Ground-state bootstrap of three coupled Kerr oscillators with one-photon driving

Bosonic modes a, b and c have, with no cut-off on the number of quanta,
  H = a†²a² + a†a − 3(a† + a) + b†²b² + b†b − 3(b† + b) + c†²c² + c†c − 3(c† + c) + 0.5(a†b + b†a) + 0.5(b†c + c†b).
Bound its lowest eigenvalue E₀ on both sides.

Bounds, including derived ones, are rounded outwards (lower ones down, upper ones up). Widths and growth factors come from the printed numbers, and keep two significant digits.

Means are taken in a ground state, averaged over (a, c) → (c, a) and complex conjugation, so they are real. The equations of motion are
  [a, H] = 2a†a² + a + 0.5b − 3
  [b, H] = 2b†b² + 0.5a + b + 0.5c − 3
  [c, H] = 2c†c² + 0.5b + c − 3
Stationarity, ⟨[O, H]⟩ = 0, gives
  O = a: 2⟨a†a²⟩ + ⟨a⟩ + 0.5⟨b⟩ − 3 = 0
  O = b: 2⟨b†b²⟩ + 0.5⟨a⟩ + ⟨b⟩ + 0.5⟨c⟩ − 3 = 0
  O = a²: 4⟨a†a³⟩ + 4⟨a²⟩ + ⟨ab⟩ − 6⟨a⟩ = 0
  O = a†b: −2⟨a†b†a²⟩ + 2⟨b†²ab⟩ + 0.5⟨a†a⟩ + 0.5⟨c†a⟩ − 0.5⟨b†b⟩ − 3⟨a⟩ + 3⟨b⟩ = 0
  O = ab: 2⟨a†a²b⟩ + 2⟨b†ab²⟩ + 0.5⟨a²⟩ + 2⟨ab⟩ + 0.5⟨ac⟩ + 0.5⟨b²⟩ − 3⟨a⟩ − 3⟨b⟩ = 0
No operator lowers the ground energy, so ⟨O†[H, O]⟩ ≥ 0:
  O = a: −2⟨a†²a²⟩ − ⟨a†a⟩ − 0.5⟨b†a⟩ + 3⟨a⟩ ≥ 0
  O = a†: 2⟨a†²a²⟩ + 5⟨a†a⟩ + 0.5⟨b†a⟩ − 3⟨a⟩ + 1 ≥ 0
  O = b: −2⟨b†²b²⟩ − 0.5⟨b†a⟩ − ⟨b†b⟩ − 0.5⟨c†b⟩ + 3⟨b⟩ ≥ 0
  O = b†: 2⟨b†²b²⟩ + 0.5⟨b†a⟩ + 5⟨b†b⟩ + 0.5⟨c†b⟩ − 3⟨b⟩ + 1 ≥ 0
  O = a†a: −0.5⟨b†a⟩ + 3⟨a⟩ ≥ 0
  O = a†b: 2⟨a†²b†a²b⟩ − 2⟨a†b†²ab²⟩ − 0.5⟨a†b†a²⟩ + 4⟨a†b†ab⟩ − 0.5⟨a†c†ab⟩ + 0.5⟨b†²ab⟩ − 2⟨b†²b²⟩ + 3⟨a†ab⟩ − 3⟨b†ab⟩ − 0.5⟨b†a⟩ − 0.5⟨c†b⟩ + 3⟨b⟩ ≥ 0

By themselves, squares O†O with O above degree 2 add nothing, since their leading terms can't cancel. They count in the rows that impose both ⟨O†O⟩ ≥ 0 and ⟨O†[H, O]⟩ ≥ 0. The table has the least and greatest ⟨H⟩ that the constraints allow, for all O up to a degree, from exactly checked semidefinite duals. The width between them is relative to 0.532, the best upper bound's gain over the best coherent state, whose energy is about −10.209.

constraints | free moments | lower | upper | width | seconds
squares only | 64 | −10.74113 | none | — | 0.1
both, degree 2 | 110 | −10.74113 | −10.666 | 0.14 | 0.6
both, degree 3 | 410 | −10.740898708 | −10.74089834 | 6.9×10⁻⁷ | 44

A trial state with 18 oscillator states a mode gives E₀ ≤ −10.740898641. With constraints left out at degree 3, each bound's distance from the opposite end of the best interval, [−10.740898708, −10.740898641], grows by the factor in brackets:

restriction | lower | upper
O above degree 2 only annihilates | −10.74106 (×2400) | −10.7391 (×4900)
O above degree 2 has at most one creation operator | −10.740923 (×360) | −10.74040 (×1400)
no O above degree 2 mixes modes | −10.740911 (×180) | −10.74076 (×380)
⟨O†[H, O]⟩ ≥ 0 only to degree 2, stationarity kept | −10.74089906 (×6.3) | −10.74050 (×1100)
⟨O†O⟩ only to degree 2 | −10.74106 (×2400) | −10.7389 (×5400)

With ⟨H⟩ at most the trial state's energy, the constraints bound other means, beside uncertified values.

mean of | certified at degree 3 | an optimum with squares only
a†a | [1.00202, 1.00203] | 1.00
b†b | [0.83288, 0.83289] | 0.83
a†²a² | [0.64714, 0.64716] | 0.65
a† + a | [1.94556, 1.94557] | 1.95
a†² + a² | [1.47526, 1.47527] | 1.47
a†b + b†a | [1.68954, 1.68955] | 1.69
a†b† + ab | [1.77884, 1.77885] | 1.78
a†b†ab | [0.87108, 0.87109] | 0.87

The best coherent state, rounded to a = 0.9, b = 0.8 and c = 0.9, gives E₀ ≤ −10.178. The ratio ⟨a†²a²⟩/⟨a†a⟩² is in [0.6445, 0.6446], so the number distribution is narrower than Poisson's. The variance of a + a† is in [0.6940, 0.6942], below the vacuum's 1. The covariance of a†a and b†b is positive, in [0.03649, 0.03653].